Charge transfer with four strictly correlated electrons on 11 sites of a simple cubic lattice

A finite lattice model has four electrons, at most one per site. The sites are A (0,1,0), B (1,2,0), C (0,0,1), D (1,0,1), E (2,0,1), F (0,1,1), G (1,2,1), H (1,3,1), J (2,0,2), K (0,1,2), L (1,1,2). The Coulomb pair energy 60/r is rounded to w = 60, 42, 35, 30, 27, 24, 20, 19, 18 at squared distances r² = 1, 2, 3, 4, 5, 6, 9, 10, 11. For 0 ≤ x ≤ 0.6 the mean occupations are ρ = A 0.4, B 0.3, C 0.4, D 0.4, E 0.3, F 0.7 − x, G 0.6 − x, H x, J x, K 0.4, L 0.5. A plan is a mixture of configurations (lists of occupied sites) with these means, and V(x) is the least mean repulsion of any plan.

The pair energies are
   B  C  D  E  F  G  H  J  K  L
A 42 42 35 24 60 35 24 20 30 27
B    24 27 24 35 60 42 20 24 27
C       60 30 60 27 19 27 42 35
D          60 42 30 20 42 35 42
E             27 27 19 60 24 35
F                42 27 24 60 42
G                   60 24 35 42
H                      18 24 27
J                         27 42
K                            60

Lower bounds. For a potential u on the sites, let c be the least of repulsion minus summed u over the 330 configurations. Averaging over a plan gives V(x) ≥ c + Σ u_i ρ_i(x), a line of slope u_H + u_J − u_F − u_G. Each u below is optimal at the stated x, and a configuration that attains c is in brackets.
1. At x = 0, u = (40, 15, 50, 42, 17, 80, 40, 0, 8, 52, 52) has c = 208 − 182 = 26 (ACGL) and Σuρ = 189.2 − 112x, so V ≥ 215.2 − 112x.
2. At x = 0.6, u = (24, 10, 35, 46, 25, 47, 28, 0, 25, 39, 50) has c = 175 − 120 = 55 (ADHL) and Σuρ = 142.8 − 50x, so V ≥ 197.8 − 50x.
3. Lines 1 and 2 cross at x ≈ 0.28, where u = (37, 15, 47, 44, 19, 66, 32, 0, 15, 43, 46) has c = 193 − 149 = 44 (ACEL) and Σuρ = 167 − 83x, so V ≥ 211 − 83x.
4. Lines 1 and 3 cross at x ≈ 0.14, where u = (40, 15, 50, 42, 17, 74, 33, 0, 13, 51, 50) has c = 192 − 158 = 34 (ACEK) and Σuρ = 179.4 − 94x, so V ≥ 213.4 − 94x.
5. Lines 2 and 3 cross at x = 0.4, where u = (31, 13, 41, 48, 25, 56, 30, 0, 21, 41, 48) has c = 193 − 145 = 48 (ACEL) and Σuρ = 157 − 65x, so V ≥ 205 − 65x.
6. Lines 3 and 4 cross at x ≈ 0.22, where u = (39, 15, 49, 44, 19, 70, 32, 0, 15, 47, 48) has c = 192 − 154 = 38 (ACEK) and Σuρ = 174 − 87x, so V ≥ 212 − 87x.
7. Lines 3 and 5 cross at x ≈ 0.33, where u = (33, 15, 43, 47, 22, 58, 32, 0, 18, 39, 46) has c = 193 − 144 = 49 (ACEL) and Σuρ = 158.7 − 72x, so V ≥ 207.7 − 72x.
8. Lines 2 and 5 cross at x = 0.48, where u = (28, 10, 39, 46, 25, 51, 28, 0, 23, 39, 48) has c = 193 − 140 = 53 (ACEL) and Σuρ = 147.8 − 56x, so V ≥ 200.8 − 56x.
9. Lines 5 and 7 cross at x ≈ 0.39, where u = (32, 14, 42, 46, 22, 57, 31, 0, 18, 38, 45) has c = 193 − 141 = 52 (ACEL) and Σuρ = 155 − 70x, so V ≥ 207 − 70x.
10. Lines 5 and 8 cross at x ≈ 0.47, where u = (29, 11, 40, 47, 25, 53, 29, 0, 22, 40, 48) has c = 193 − 142 = 51 (ACEL) and Σuρ = 151.7 − 60x, so V ≥ 202.7 − 60x.
11. Lines 5 and 10 cross at x = 0.46, where u = (30, 12, 41, 48, 25, 55, 30, 0, 22, 41, 49) has c = 193 − 145 = 48 (ACEL) and Σuρ = 156.1 − 63x, so V ≥ 204.1 − 63x.

Upper bounds. At both ends, and wherever the highest line changes, a plan attains it:
x = 0: 0.3 ADGK + 0.2 BCFL + 0.1 AEFL + 0.1 BDFL + 0.1 CEFG + 0.1 CFGL + 0.1 EFGK costs 0.3·200 + 0.2·223 + 0.1·215 + 0.1·215 + 0.1·213 + 0.1·248 + 0.1·215 = 215.2.
Lines 1 and 4, x = 1.8/18 = 0.1: 0.3 ADGK + 0.2 BCFL + 0.1 AEFL + 0.1 BEFL + 0.1 CEGK + 0.1 CFGJ + 0.1 DFHL costs 0.3·200 + 0.2·223 + 0.1·215 + 0.1·190 + 0.1·185 + 0.1·204 + 0.1·200 = 204.
Lines 4 and 6, x = 1.4/7 = 0.2: 0.2 BDFL + 0.1 ACEK + 0.1 ACHL + 0.1 ADGK + 0.1 AGJK + 0.1 BEFL + 0.1 CEGK + 0.1 CFGJ + 0.1 DFHL costs 0.2·215 + 0.1·192 + 0.1·174 + 0.1·200 + 0.1·171 + 0.1·190 + 0.1·185 + 0.1·204 + 0.1·200 = 194.6.
Lines 6 and 3, x = 1/4 = 0.25: 0.2 BDFL + 0.15 AGJK + 0.1 ACEL + 0.1 ADHK + 0.1 CEGK + 0.1 CFGJ + 0.1 DFHL + 0.05 ACHL + 0.05 BCEK + 0.05 BEFL costs 0.2·215 + 0.15·171 + 0.1·193 + 0.1·168 + 0.1·185 + 0.1·204 + 0.1·200 + 0.05·174 + 0.05·168 + 0.05·190 = 190.25.
Lines 3 and 7, x = 3.3/11 = 0.3: 0.3 DFHL + 0.2 AGJK + 0.2 BCEK + 0.1 ACEL + 0.1 ACGJ + 0.1 BDFL costs 0.3·200 + 0.2·171 + 0.2·168 + 0.1·193 + 0.1·175 + 0.1·215 = 186.1.
Lines 7 and 9, x = 0.7/2 = 0.35: 0.25 DFHL + 0.15 AGJK + 0.1 ACEL + 0.1 ADHK + 0.1 BCEL + 0.1 BCJK + 0.05 ACGJ + 0.05 BCEK + 0.05 BEFL + 0.05 DFGJ costs 0.25·200 + 0.15·171 + 0.1·193 + 0.1·168 + 0.1·175 + 0.1·164 + 0.05·175 + 0.05·168 + 0.05·190 + 0.05·204 = 182.5.
Lines 9 and 5, x = 2/5 = 0.4: 0.2 AGJK + 0.2 BCEL + 0.2 DFHL + 0.1 ACEL + 0.1 ADHK + 0.1 BCJK + 0.1 DFHJ costs 0.2·171 + 0.2·175 + 0.2·200 + 0.1·193 + 0.1·168 + 0.1·164 + 0.1·173 = 179.
Lines 5 and 11, x = 0.9/2 = 0.45: 0.2 ADHL + 0.2 BCJK + 0.1 AGJK + 0.1 BCEL + 0.1 DFHJ + 0.1 EFHL + 0.05 ACEL + 0.05 ADJK + 0.05 CEGK + 0.05 DFHL costs 0.2·175 + 0.2·164 + 0.1·171 + 0.1·175 + 0.1·173 + 0.1·177 + 0.05·193 + 0.05·189 + 0.05·185 + 0.05·200 = 175.75.
Lines 11 and 10, x = 1.4/3 = 7/15: 7/30 ADHL + 0.2 BCJK + 2/15 EFHL + 0.1 BCEL + 0.1 DFHJ + 1/15 ADJK + 1/15 AGJK + 1/30 ACEL + 1/30 CEGK + 1/30 CGJK costs (7/30)·175 + 0.2·164 + (2/15)·177 + 0.1·175 + 0.1·173 + (1/15)·189 + (1/15)·171 + (1/30)·193 + (1/30)·185 + (1/30)·182 = 174.7.
Lines 10 and 8, x = 1.9/4 = 0.475: 0.225 ADHL + 0.175 BCJK + 0.125 BCEL + 0.125 EFHL + 0.1 DFHJ + 0.075 ADJK + 0.075 CGJK + 0.05 AGJK + 0.025 ACEL + 0.025 AEHK costs 0.225·175 + 0.175·164 + 0.125·175 + 0.125·177 + 0.1·173 + 0.075·189 + 0.075·182 + 0.05·171 + 0.025·193 + 0.025·145 = 174.2.
Lines 8 and 2, x = 3/6 = 0.5: 0.2 ADHL + 0.2 BCEL + 0.1 ADJK + 0.1 AHJK + 0.1 BCJK + 0.1 CGJK + 0.1 DFHJ + 0.1 EFHL costs 0.2·175 + 0.2·175 + 0.1·189 + 0.1·143 + 0.1·164 + 0.1·182 + 0.1·173 + 0.1·177 = 172.8.
x = 0.6: 0.2 AHJK + 0.2 CEHL + 0.1 ADHL + 0.1 ADJK + 0.1 BCEL + 0.1 BCJL + 0.1 BDJK + 0.1 DFHJ costs 0.2·143 + 0.2·165 + 0.1·175 + 0.1·189 + 0.1·175 + 0.1·175 + 0.1·175 + 0.1·173 = 167.8.
Mixing neighbouring plans attains it in between, so V is exact throughout. Its greatest sag below its end-to-end chord is 5.4, and relative to that the largest gap was 73% with 2 lines, 22% with 3 or 4, 6.8% with 5 or 6, 2.2% with 7, 1.3% with 8, 0.62% with 9 and 0.37% with 10.

At a kink two potentials are optimal, so their difference stops a combination of counts n from fluctuating:
x | slope | in every optimal plan
0.1 | −112 → −94 | 5n(J) − n(K) − 2n(L) − 6n(F) − 7n(G) = −8, and also n(FK) = 1
0.2 | −94 → −87 | 3n(DEJ) + n(BH) − n(L) − 3n(FK) = 0
0.25 | −87 → −83 | 2n(FK) + n(ACL) = 3
0.3 | −83 → −72 | 3n(DEJ) − 4n(ACK) − 8n(F) = −5, and also n(DEJ) = 1
0.35 | −72 → −70 | n(EHJ) = 1
0.4 | −70 → −65 | 4n(EJKL) + 3n(D) + n(H) = 8, and also n(DEJKL) = 2
0.45 | −65 → −63 | n(JL) − n(ABF) = 0
7/15 | −63 → −60 | n(EHJ) − n(F) = 1
0.475 | −60 → −56 | 2n(J) + n(EHL) − n(F) = 2
0.5 | −56 → −50 | n(JL) − 2n(ACF) = −1
For any bias b between −112 and −94, V(x) − bx is least at x = 0.1.